Bottom of the lowest band, from local energies, in a body-centred cubic lattice with space group Im3̄m

A particle in the infinite continuum has H = −∇² + V, where

V = 3 C₁
C₁ = cos 2x cos y cos z + cyclic

Lengths are in units of a/2π and energies of (2πħ/a)²/2m, for a cube of side a. Reciprocal vectors G = (h, j, l) have integer entries with h + j + l even, and |G|² = h² + j² + l². Bound the least energy E₀, which is measured from V's mean. “+ cyclic” adds the two images, under x → y → z → x, of all the terms before it in its sum.

Bounds and percentage ranges are rounded outwards (lower limits down, upper ones up). Percentages come from the printed numbers.

Term by term V ≥ −(3×3) = −9, and subdividing the cell proves V ≥ v = −4.51. To improve on E₀ ≥ −4.51, write H = (∇ + ∇S)†·(∇ + ∇S) + ε, with S real and periodic. Here ε = V + ∇²S − |∇S|² is the local energy of exp(−S). The first term is nonnegative and annihilates exp(−S), so min ε ≤ E₀ ≤ max ε (Barta).

Build S from C₁. Each symmetrized wave C below has −∇²C = tC, so its coefficient in ∇Cᵢ·∇Cⱼ is that in CᵢCⱼ times (tᵢ + tⱼ − t)/2.

wave | t | size at most
C₁ | 6 | 3
C₂ = cos(x + y) + cos(x − y) + cyclic | 2 | 6
C₃ = cos 2x + cos 2y + cos 2z | 4 | 3
C₄ = cos(2x + 2y) + cos(2x − 2y) + cyclic | 8 | 6
C₅ = cos 3x cos y + cos 3x cos z + cyclic | 10 | 6
C₆ = cos 3x cos 2y cos z + cos 3x cos y cos 2z + cyclic | 14 | 6
C₇ = cos 4x + cos 4y + cos 4z | 16 | 3
C₈ = cos(3x + 3y) + cos(3x − 3y) + cyclic | 18 | 6
C₉ = cos 4x cos 2y + cos 4x cos 2z + cyclic | 20 | 6
C₁₀ = cos 3x cos 3y cos 2z + cyclic | 22 | 3
C₁₁ = cos 4x cos 2y cos 2z + cyclic | 24 | 3

C₁² = 3/8 + (1/8) C₂ + (1/4) C₃ + (1/4) C₁ + (1/16) C₄ + (1/4) C₅ + (1/4) C₆ + (1/8) C₇ + (1/8) C₈ + (1/8) C₉ + (1/4) C₁₀ + (1/8) C₁₁, so |∇C₁|² = 9/4 + (5/8) C₂ + C₃ + (3/4) C₁ + (1/8) C₄ + (1/4) C₅ − (1/4) C₆ − (1/4) C₇ − (3/8) C₈ − (1/2) C₉ − (5/4) C₁₀ − (3/4) C₁₁

For S = s₁C₁, ε has mean −2.25 s₁², and its terms include C₁ times 3 − 6 s₁ − 0.75 s₁².

The coefficient 0.5 would make ∇²S cancel V. Tuned for a term-by-term estimate, S = 0.4 C₁ gives
ε = −0.36 + 0.48 C₁ − 0.1 C₂ − 0.16 C₃ − 0.02 C₄ − 0.04 C₅ + 0.04 C₆ + 0.04 C₇ + 0.06 C₈ + 0.08 C₉ + 0.2 C₁₀ + 0.12 C₁₁.
The waves add up to at most 5.0400 in size, so E₀ ≥ −5.400, which is no better than v.

Tuned for the true minimum, S = 0.35 C₁ gives
ε = −0.275625 + 0.808125 C₁ − 0.0765625 C₂ − 0.1225 C₃ − 0.0153125 C₄ − 0.030625 C₅ + 0.030625 C₆ + 0.030625 C₇ + 0.0459375 C₈ + 0.06125 C₉ + 0.153125 C₁₀ + 0.091875 C₁₁.
At (0, 0, π/2), ε ≈ −1.390, and subdivision proves −1.401 ≤ ε ≤ 2.71 everywhere.

Since min ε is concave in S, it can be maximized numerically, and then proved by subdivision. The listed waves join S in order of their terms' sizes in the last ε above. The shortfall is measured from the upper end of −0.535 ≤ E₀ ≤ −0.534, which Ritz's method and a Schur complement give in 838 fully symmetric functions (the ground state is positive, so it has that symmetry).

waves in S | rounded coefficient of C₁ | E₀ ≥ | relative shortfall | time
C₁ | 0.35 | −1.401 | 162% | 0.2 s
+ C₂, C₁₀ | 0.43 | −1.108 | 107% | 0.5 s
+ C₃, C₈, C₉ | 0.44 | −0.817 | 53% | 0.8 s
+ C₄, C₅, C₆, C₇, C₁₁ | 0.45 | −0.652 | 22% | 0.9 s

Add one wave to C₁ and optimize again, for six of the ten others. C₂ with a rounded coefficient of −0.025 gives E₀ ≥ −1.204 (removing 23% of the shortfall), C₃ with −0.074 gives −1.037 (42%), C₉ with −0.0028 gives −1.348 (6.1%), C₁₀ with 0.0093 gives −1.200 (23%) and C₁₁ with 0.0061 gives −1.244 (18%). C₈ removes little or nothing.

Second-order perturbation theory gives −3²×(3/8)/6 ≈ −0.5625, which is provably too low, by 5.1% to 5.4% of |E₀|.